A wire network of seven cells at flux 3/8 per square

1 1 2 ·
1 3 4 ·
3 3 5 6
3 3 7 ·

Equal digits mark the unit squares of one cell, and thin wires follow the cells' outlines. With f = 3/8 flux quanta per square, bound the lowest eigenvalue λ of (−i d/ds − a)², where a is the vector potential along a wire and junctions are Kirchhoff. In a superconductor, λ sets the Little–Parks shift of Tc.

Bounds are rounded outwards (lower ones down, upper ones up). Percentages come from the printed bounds.

From the picture's lower left corner, the junctions are at A(2, 4), B(2, 3), C(3, 3), D(0, 2), E(2, 2), F(3, 2), G(2, 1), H(3, 1), I(2, 0). A ring of length P whose flux is δ from an integer costs at least (2πδ/P)². Share out each wire's kinetic energy among rings:

cells enclosed | wires | P | flux | level | share | share×level ≥
2 | AB AC BC | 4 | 3/8 | 9π²/256 | 1/6 | 0.0578
4 | BC BE CF EF | 4 | 3/8 | 9π²/256 | 1/6 | 0.0578
6 | FH FH′ | 4 | 3/8 | 9π²/256 | 1/6 | 0.0578
7 | GH GI HI | 4 | 3/8 | 9π²/256 | 1/6 | 0.0578
1, 2 | AC AD BC BD | 10 | 3/2 | π²/100 | 1/3 | 0.0328
5, 6 | EF EG FH′ GH | 6 | 3/4 | π²/144 | 2/3 | 0.0456
3, 4, 5 | BC BD CF DI FH GH GI | 12 | 21/8 | π²/256 | 1/6 | 0.0064
3, 5, 7 | BD BE DI EF FH HI | 12 | 21/8 | π²/256 | 1/6 | 0.0064
1, 2, 3, 4, 5, 7 | AC AD CF DI FH HI | 14 | 9/2 | π²/196 | 1/2 | 0.0251
1, 3, 4, 5, 6, 7 | AB AD BC CF DI FH′ HI | 16 | 9/2 | π²/256 | 1/6 | 0.0064

No wire's shares may exceed 1 in all, and each wire collects share×level from every ring through it. The phase θ is for later.

wire | cells beside it | ℓ | θ = 2πf∫x dy | share used | cost per probability
AB | 1, 2 | 1 | −3π/2 | 1/3 | 0.0578 + 0.0064 = 0.0642
AC | 2 | 2 | −9π/4 | 1 | 0.0578 + 0.0328 + 0.0251 = 0.1157
AD | 1 | 4 | 0 | 1 | 0.0328 + 0.0251 + 0.0064 = 0.0643
BC | 2, 4 | 1 | 0 | 1 | 0.0578 + 0.0578 + 0.0328 + 0.0064 + 0.0064 = 0.1612
BD | 1, 3 | 3 | −3π/4 | 2/3 | 0.0328 + 0.0064 + 0.0064 = 0.0456
BE | 3, 4 | 1 | −3π/2 | 1/3 | 0.0578 + 0.0064 = 0.0642
CF | 4 | 1 | −9π/4 | 1 | 0.0578 + 0.0064 + 0.0251 + 0.0064 = 0.0957
DI | 3 | 4 | 0 | 1 | 0.0064 + 0.0064 + 0.0251 + 0.0064 = 0.0443
EF | 4, 5 | 1 | 0 | 1 | 0.0578 + 0.0456 + 0.0064 = 0.1098
EG | 3, 5 | 1 | −3π/2 | 2/3 | 0.0456
FH | 5, 6 | 1 | −9π/4 | 1 | 0.0578 + 0.0064 + 0.0064 + 0.0251 = 0.0957
FH′ | 6 | 3 | −3π | 1 | 0.0578 + 0.0456 + 0.0064 = 0.1098
GH | 5, 7 | 1 | 0 | 1 | 0.0578 + 0.0456 + 0.0064 = 0.1098
GI | 3, 7 | 1 | −3π/2 | 1/3 | 0.0578 + 0.0064 = 0.0642
HI | 7 | 2 | −9π/4 | 1 | 0.0578 + 0.0064 + 0.0251 + 0.0064 = 0.0957

The cheapest wire bounds the whole, so λ ≥ 0.0443, set by DI. From above, London's trial state has constant modulus. If its phase winds (1, 0, 2, 0, 1, 0, 0) times around the cells, its loop currents 2πj obey Kirchhoff's equations, with lengths as resistances and winding − flux as the source:

8j₁ − j₂ − 3j₃ = 1 − 9/8
−j₁ + 4j₂ − j₄ = −3/8
−3j₁ + 10j₃ − j₄ − j₅ − j₇ = 2 − 15/8
−j₂ − j₃ + 4j₄ − j₅ = −3/8
−j₃ − j₄ + 4j₅ − j₆ − j₇ = 1 − 3/8
−j₅ + 4j₆ = −3/8
−j₃ − j₅ + 4j₇ = −3/8

Thus j ≈ (−0.0339, −0.1282, −0.0059, −0.1040, 0.0932, −0.0705, −0.0719), and Σj×(right side) ≈ 0.2022. Times 4π², over the total length 27, this gives λ ≤ 0.2957. The windings (1, 1, 2, 0, 1, 0, 0) give the next-lowest value, 0.3344.

Solving on each wire gives an exact count. The levels below k² number Σ⌊kℓ/π⌋ plus the negative pivots of the Hermitian matrix with diagonal Σ cot kℓ and off-diagonals −Σexp(iθ)/sin kℓ.

Here every kℓ is below π, so only the pivots count.

k | pivots, A to I | count
0.3237 | 4.59, 7.47, 5.86, 0.565, 6.29, 6.97, 7.17, 6.05, 0.0093 | 0
0.3238 | 4.58, 7.47, 5.86, 0.563, 6.28, 6.97, 7.16, 6.05, −0.0016 | 1

The count gives 0.104781 ≤ λ ≤ 0.104847. The rings reach 42% of that upper bound, and London's exceeds it by 182%.

The three methods at this and other fields:

flux f | rings' bound, best shares | λ | London's bound | windings
1/16 | 0.0295 | 0.0518 to 0.0519 | 0.0671 | (0, 0, 0, 0, 0, 0, 0)
1/8 | 0.0490 | 0.0794 to 0.0795 | 0.0842 | (0, 0, 1, 0, 0, 0, 0)
3/16 | 0.0639 | 0.108 to 0.109 | 0.140 | (1, 0, 1, 0, 0, 0, 0)
1/4 | 0.0503 | 0.100 to 0.101 | 0.246 | (1, 0, 2, 0, 0, 0, 0)
3/8 | 0.0454 | 0.104781 to 0.104847 | 0.296 | (1, 0, 2, 0, 1, 0, 0)
1/2 | 0.0798 | 0.134 to 0.135 | 0.376 | (2, 0, 2, 1, 0, 1, 1)